Casimir bounds for a Heisenberg magnet in a field on a graph of six sites and six bonds

Site i has spin sᵢ and spin vector Sᵢ (ħ = 1). Enclose the lowest eigenvalue E₀ of
  (a) H = S₁·S₂ + S₂·S₃ + S₂·S₄ + S₃·S₅ + S₄·S₅ + S₅·S₆ − 4Σᵢ Sᵢᶻ, with spin 2 on sites 1 and 6; 1 on sites 2, 3, 4 and 5
  (b) H = S₁·S₂ + S₂·S₃ + S₂·S₄ + S₃·S₅ + S₄·S₅ + S₅·S₆ − (3/2)Σᵢ Sᵢᶻ, with spin 1 on sites 1, 2, 5 and 6; 1/2 on sites 3 and 4

Bounds are rounded outwards (lower ones down, upper ones up). Percentages come from the rounded numbers as printed.

(a) Giving each term its own lowest eigenvalue, E₀ ≥ −46. Larger blocks can do better, and the addition of angular momenta solves some of them.

Two groups of sites whose spins add up to p and q have, at total spin S, a scalar product of at least [S(S+1) − p(p+1) − q(q+1)]/2. When a block's field μ equals one of its allowed values of S, S(S+1)/2 − μS is least there. Allowing single bonds to take shares of the field, write H as the sum of the left sides in
  2(−S₁ᶻ) ≥ −4
  2(−S₃ᶻ) ≥ −2
  2(−S₄ᶻ) ≥ −2
  2(−S₆ᶻ) ≥ −4
  S₁·S₂ − 2(S₁ + S₂)ᶻ ≥ (6 − 6 − 2)/2 − 4 = −5
  S₂·S₃ − (S₂ + S₃)ᶻ ≥ (2 − 2·2)/2 − 1 = −2
  S₂·S₄ − (S₂ + S₄)ᶻ ≥ −2
  S₃·S₅ − (S₃ + S₅)ᶻ ≥ −2
  S₄·S₅ − (S₄ + S₅)ᶻ ≥ −2
  S₅·S₆ − 2(S₅ + S₆)ᶻ ≥ (6 − 2 − 6)/2 − 4 = −5
The shared terms add up: −2 − 1·2 = −4 for S₁ᶻ, S₆ᶻ; −2 − 1 − 1 = −4 for S₃ᶻ, S₄ᶻ; −1·2 − 1 − 1 = −4 for S₂ᶻ; −1 − 1 − 1·2 = −4 for S₅ᶻ. So E₀ ≥ −30.

If the spins of two groups of sites add up to p ≥ q, the scalar product of their spin vectors is at least −q(p + 1). Allowing stars (a site with some of its neighbours), write H as the sum of the left sides in
  −S₁ᶻ ≥ −2
  −S₆ᶻ ≥ −2
  (2/3)[S₅·S₆ − 3(S₅ + S₆)ᶻ] ≥ (2/3)[(12 − 2 − 6)/2 − 9] = −14/3
  (1/2)[S₂·(S₁ + S₃) − 3(S₁ + S₂ + S₃)ᶻ] ≥ (1/2)[(12 − 2 − 12)/2 − 9] = −5
  (1/2)[S₂·(S₁ + S₄) − 3(S₁ + S₂ + S₄)ᶻ] ≥ −5
  (1/2)[S₂·(S₃ + S₄) − 2(S₂ + S₃ + S₄)ᶻ] ≥ (1/2)[(6 − 2 − 6)/2 − 4] = −5/2
  (1/3)S₅·(S₃ + S₄) ≥ −(1/3)·1·3 = −1
  (1/2)[S₅·(S₃ + S₄) − 2(S₃ + S₄ + S₅)ᶻ] ≥ −5/2
  (1/6)[S₅·(S₃ + S₆) − 3(S₃ + S₅ + S₆)ᶻ] ≥ (1/6)[(12 − 2 − 12)/2 − 9] = −5/3
  (1/6)[S₅·(S₄ + S₆) − 3(S₄ + S₅ + S₆)ᶻ] ≥ −5/3
Here −1 − (1/2)·3 − (1/2)·3 = −4 for S₁ᶻ; −1 − (2/3)·3 − (1/6)·3 − (1/6)·3 = −4 for S₆ᶻ; 2/3 + 1/6 + 1/6 = 1 for S₅·S₆; −(2/3)·3 − (1/2)·2 − (1/6)·3 − (1/6)·3 = −4 for S₅ᶻ; 1/2 + 1/2 = 1 for S₁·S₂, S₂·S₃, S₂·S₄; −(1/2)·3 − (1/2)·3 − (1/2)·2 = −4 for S₂ᶻ; −(1/2)·3 − (1/2)·2 − (1/2)·2 − (1/6)·3 = −4 for S₃ᶻ, S₄ᶻ; 1/3 + 1/2 + 1/6 = 1 for S₃·S₅, S₄·S₅. So E₀ ≥ −28.

Allowing bipartite blocks (two groups with every bond between them), write H as the sum of the left sides in
  −S₁ᶻ ≥ −2
  −S₆ᶻ ≥ −2
  (1/2)[S₂·(S₁ + S₃) − 3(S₁ + S₂ + S₃)ᶻ] ≥ −5
  (1/2)[S₂·(S₁ + S₄) − 3(S₁ + S₂ + S₄)ᶻ] ≥ −5
  (1/2)[S₅·(S₃ + S₆) − 3(S₃ + S₅ + S₆)ᶻ] ≥ −5
  (1/2)[S₅·(S₄ + S₆) − 3(S₄ + S₅ + S₆)ᶻ] ≥ −5
  (1/2)[(S₂ + S₅)·(S₃ + S₄) − 2(S₂ + S₃ + S₄ + S₅)ᶻ] ≥ (1/2)[(6 − 2·6)/2 − 4] = −7/2
Here −1 − (1/2)·3 − (1/2)·3 = −4 for S₁ᶻ, S₆ᶻ; 1/2 + 1/2 = 1 for S₁·S₂, S₂·S₃, S₂·S₄, S₃·S₅, S₅·S₆, S₄·S₅; −(1/2)·3 − (1/2)·3 − (1/2)·2 = −4 for S₂ᶻ, S₃ᶻ, S₄ᶻ, S₅ᶻ. So E₀ ≥ −55/2 = −27.5.

For an upper bound, take the state with
  S₁ + S₃ + S₄ (spin 4) and S₂ + S₅ (spin 2) coupled to spin 4 up, with scalar product −3 and ⟨S₁ᶻ⟩ = 17/10, ⟨S₂ᶻ⟩ = ⟨S₅ᶻ⟩ = 3/10, ⟨S₃ᶻ⟩ = ⟨S₄ᶻ⟩ = 17/20
  S₆ᶻ = 2
In a group of sites at its largest spin p, Sᵢ acts as sᵢ/p times the group's spin, and an inner bond gives sᵢsⱼ. The moments follow from a rule: if spins p and q are coupled to total spin S with Sᶻ = S, the first has the mean z component [S(S+1) + p(p+1) − q(q+1)]/(2S + 2). A bond between separate factors of the state gives ⟨Sᵢᶻ⟩⟨Sⱼᶻ⟩. This gives ⟨H⟩ = −3/4 − 3/8 − 3/8 − 3/8 − 3/8 + (3/10)·2 − 4·6 = −25.65.

Hence −27.5 ≤ E₀ ≤ −25.65, a gap of 7.2% of the trial energy's depth below the spectrum's mean (at 0). Numerically (uncertified) E₀ ≈ −26.4513, so the lower bound has 57% of the slack.

(b) Term by term, E₀ ≥ −31/2.

Allowing single bonds to take shares of the field, write H as the sum of the left sides in
  (3/2)(−S₃ᶻ) ≥ −3/4
  (3/2)(−S₄ᶻ) ≥ −3/4
  (1/2)[S₁·S₂ − (S₁ + S₂)ᶻ] ≥ (1/2)[(2 − 2·2)/2 − 1] = −1
  (1/2)[S₁·S₂ − 2(S₁ + S₂)ᶻ] ≥ (1/2)[(6 − 2·2)/2 − 4] = −3/2
  S₂·S₃ ≥ −(1/2)·2 = −1
  S₂·S₄ ≥ −1
  S₃·S₅ ≥ −1
  S₄·S₅ ≥ −1
  (1/2)[S₅·S₆ − (S₅ + S₆)ᶻ] ≥ −1
  (1/2)[S₅·S₆ − 2(S₅ + S₆)ᶻ] ≥ −3/2
Here 1/2 + 1/2 = 1 for S₁·S₂, S₅·S₆; −1/2 − (1/2)·2 = −3/2 for S₁ᶻ, S₂ᶻ, S₅ᶻ, S₆ᶻ. So E₀ ≥ −21/2 = −10.5.

Allowing stars, write H as the sum of the left sides in
  (1/2)[S₂·(S₁ + S₃) − (3/2)(S₁ + S₂ + S₃)ᶻ] ≥ (1/2)[(15/4 − 2 − 15/4)/2 − 9/4] = −13/8
  (1/2)[S₂·(S₁ + S₄) − (3/2)(S₁ + S₂ + S₄)ᶻ] ≥ −13/8
  (1/2)S₃·(S₂ + S₅) ≥ −(1/2)·(1/2)·3 = −3/4
  (1/2)S₄·(S₂ + S₅) ≥ −3/4
  (1/2)[S₅·(S₃ + S₆) − (3/2)(S₃ + S₅ + S₆)ᶻ] ≥ −13/8
  (1/2)[S₅·(S₄ + S₆) − (3/2)(S₄ + S₅ + S₆)ᶻ] ≥ −13/8
Here 1/2 + 1/2 = 1 for S₁·S₂, S₂·S₃, S₂·S₄, S₃·S₅, S₄·S₅, S₅·S₆; −(1/2)·(3/2) − (1/2)·(3/2) = −3/2 for S₂ᶻ, S₁ᶻ, S₃ᶻ, S₄ᶻ, S₅ᶻ, S₆ᶻ. So E₀ ≥ −8. Allowing bipartite blocks gains nothing.

For an upper bound, take the state with
  S₁ + S₃ (spin 3/2) and S₂ coupled to spin 1/2 up, with scalar product −5/2 and ⟨S₁ᶻ⟩ = 5/9, ⟨S₂ᶻ⟩ = −1/3, ⟨S₃ᶻ⟩ = 5/18
  S₄ + S₆ (spin 3/2) and S₅ coupled to spin 1/2 up, with scalar product −5/2 and ⟨S₄ᶻ⟩ = 5/18, ⟨S₅ᶻ⟩ = −1/3, ⟨S₆ᶻ⟩ = 5/9
This gives ⟨H⟩ = −5/3 − 5/6 + (−1/3)·(5/18) + (5/18)·(−1/3) − 5/6 − 5/3 − 3/2 = −361/54 ≤ −6.6851.

Hence −8 ≤ E₀ ≤ −6.6851, a gap of 20% of the trial energy's depth below the spectrum's mean (at 0). Numerically E₀ ≈ −7.4053, so the upper bound has 55% of the slack.